Spin conditions in density-matrix bounds: PCO, (7e, 6o)

The model geometry is linear, with these bond lengths in Å: C–O 1.16; C–P 1.66. H is the Coulomb Hamiltonian of 7 electrons in the 6 natural orbitals of a ²B₁ CASSCF/cc-pVDZ solution, with 11 inner orbitals (9 a₁, 1 b₁, 1 b₂) kept full. This finite model is defined by its integrals in double precision, and its lower bounds say nothing about the continuum.

Orbitals (C2v labels; main atomic weights):
1 (b₂): π(C–P); P 3p 54%, C 2p 40%
2 (b₂): mixed π; O 2p 74%, P 3p 21%
3 (b₁): π(C–O); O 2p 63%, C 2p 34%
4 (b₁): mixed π; P 3p 79%, O 2p 12%
5 (b₂): π*(C–O, C–P); C 2p 54%, P 3p 23%
6 (b₁): π*(C–O, C–P); C 2p 55%, O 2p 22%

The determinant Φ with occupations |222100⟩ and unpaired spins up lies at −453.4272 hartree. E is H's lowest doublet eigenvalue, in millihartree (mEh) from there, and −E will be called the correlation energy. How much does each way of imposing the spin tighten the lower bound, and can the bounds order the doublet and the quartet of this H?

Energy bounds are rounded outwards (lower ones down, upper ones up). The gaps and percentages that follow come from the printed numbers.

⟨H⟩ is linear in the one- and two-electron density matrices (the moments), so its minimum under conditions that every state obeys is a lower bound, here certified in interval arithmetic. The minimizing moments are called the optimum. With annihilators a, occupations n = a†a and their total N, ⟨B†B⟩ ≥ 0 for any linear combination B of monomials aa (D), a†a† (Q) or a†a (G). For aaa (T1) or a†aa (T2), the three-electron terms cancel in ⟨B†B + BB†⟩ ≥ 0. T2′ is ⟨B†B + CC†⟩ ≥ 0, where C is of type a†aa and B adds single annihilators to it.

Full CI (105 ²B₁ functions) gives a state Ψ with the leading weights |222100⟩ 0.937, |211111⟩ 0.011, |220102⟩ 0.011, |202120⟩ 0.0096, |211210⟩ 0.0053, |022120⟩ 0.0047 and occupations 1.983, 1.956, 1.945, 1.002, 0.061, 0.053. Another doublet lies only about 3.6 mEh higher, so an optimum may resemble a mixture of states more than Ψ. Ψ proves E ≤ −83.335 and is numerically exact, so a lower bound's gap to that is its own slack. The lowest quartet (⁴B₁, led by |212110⟩ 0.489, |122110⟩ 0.439) is at most 168.007 and the lowest sextet (⁶B₁, led by |121111⟩ 0.597, |211111⟩ 0.403) is at most 547.4.

With only ⟨X(N − 7)⟩ = 0, for X = 1 or a†a, every spin is admitted. ⟨X(S_z − 1/2)⟩ = 0 admits every S ≥ 1/2. ⟨S²⟩ = 3/4 can also be put on spin-averaged moments. One can also fix ⟨S²⟩ together with any S_z of the doublet. In the top component, S_z = 1/2, which is Ψ's and has 4 ↑ and 3 ↓ electrons, ⟨S₋S₊⟩ = 3/4 − 1/2×3/2 = 0, so ⟨XS₊⟩ = 0 as well.

Lower bounds on E, with gaps over the correlation energy:
imposed | moments | DQG | DQG+T1 | DQG+T1+T2′ | seconds | ⟨S²⟩ at DQG
no spin | 201 | −112.9 (35%) | −97.90 (17%) | −85.43 (2.5%) | 0.1/0.2/1 | 0.63
S², averaged | 201 | −110.8 (33%) | −97.52 (17%) | −85.36 (2.4%) | 0.09/0.2/0.9 | 0.75
S_z = 1/2 alone | 498 | −96.49 (16%) | −89.74 (7.7%) | −84.134 (0.96%) | 0.4/0.7/5.9 | 0.77
S², S_z = 1/2, S₊ | 498 | −96.07 (15%) | −89.21 (7.0%) | −84.072 (0.88%) | 0.3/0.7/4.3 | 0.75

The top component closes 54% of the averaged DQG gap.

With S_z = 1/2 alone, the DQG optimum breaks ⟨XS₊⟩ = 0 for X = a†₄↓a₄↑.
term of XS₊ | Ψ | that optimum
a†₁↑a†₄↓a₄↑a₁↓ | 0.000 | −0.001
a†₂↑a†₄↓a₄↑a₂↓ | 0.000 | 0.001
a†₃↑a†₄↓a₄↑a₃↓ | 0.000 | 0.003
n₄↓ − n₄↑n₄↓ | 0.003 | 0.015
a†₄↓a†₅↑a₅↓a₄↑ | 0.000 | 0.000
a†₄↓a†₆↑a₆↓a₄↑ | −0.002 | −0.008
sum | 0.001 (0 before rounding) | 0.010

Even in the top component, the DQG optimum violates T1, for example on orbitals 3 [π(C–O)], 4 [mixed π] and 6 [π*(C–O, C–P)]. For B = a₆↓a₄↓a₃↓ (braces are anticommutators), {B†, B} = n₃↓n₄↓n₆↓ + (1−n₃↓)(1−n₄↓)(1−n₆↓) = 1 − n₃↓ − n₄↓ − n₆↓ + n₃↓n₄↓ + n₃↓n₆↓ + n₄↓n₆↓ has the rounded mean 0.000 in Ψ, but −0.013 in that optimum. Alone, this inequality gives E ≥ −95.43, closing 5.0% of the gap.

There too, the DQG optimum violates T2, for example on orbitals 4 [mixed π] and 5, 6 [π*(C–O, C–P)]. For B = a†₅↑a₆↓a₄↓, {B†, B} = n₄↓(1−n₅↑)n₆↓ + (1−n₄↓)n₅↑(1−n₆↓) = n₅↑ − n₄↓n₅↑ + n₄↓n₆↓ − n₅↑n₆↓ has the mean 0.020 in Ψ, but −0.008 in that optimum. Alone, this inequality gives E ≥ −96.01, closing 0.5% of the gap.

With averaged moments, the DQG optimum violates T1, for example on orbitals 1 [π(C–P)], 2 [mixed π] and 5 [π*(C–O, C–P)]. For B = a₅↑a₂↑a₁↑, {B†, B} = n₁↑n₂↑n₅↑ + (1−n₁↑)(1−n₂↑)(1−n₅↑) = 1 − n₁↑ − n₂↑ − n₅↑ + n₁↑n₂↑ + n₁↑n₅↑ + n₂↑n₅↑ has the mean 0.001 in the averaged Ψ, but −0.012 in that optimum.

The quartet is bounded with averaged moments and ⟨S²⟩ = 15/4. With the top component's bounds and the two trial energies, that encloses its height above the doublet.
conditions | quartet ≥ | at least | at most
DQG | 105.6 | 105.6 − (−83.335) = 188.935 | 168.007 − (−96.07) = 264.077
DQG+T1 | 126.1 | 126.1 − (−83.335) = 209.435 | 168.007 − (−89.21) = 257.217
DQG+T1+T2′ | 131.4 | 131.4 − (−83.335) = 214.735 | 168.007 − (−84.072) = 252.079
DQG proves that the doublet is the lower of the two in these orbitals, and the last rung pins the splitting to a width of 37.344, or 15% of the trial energies' difference.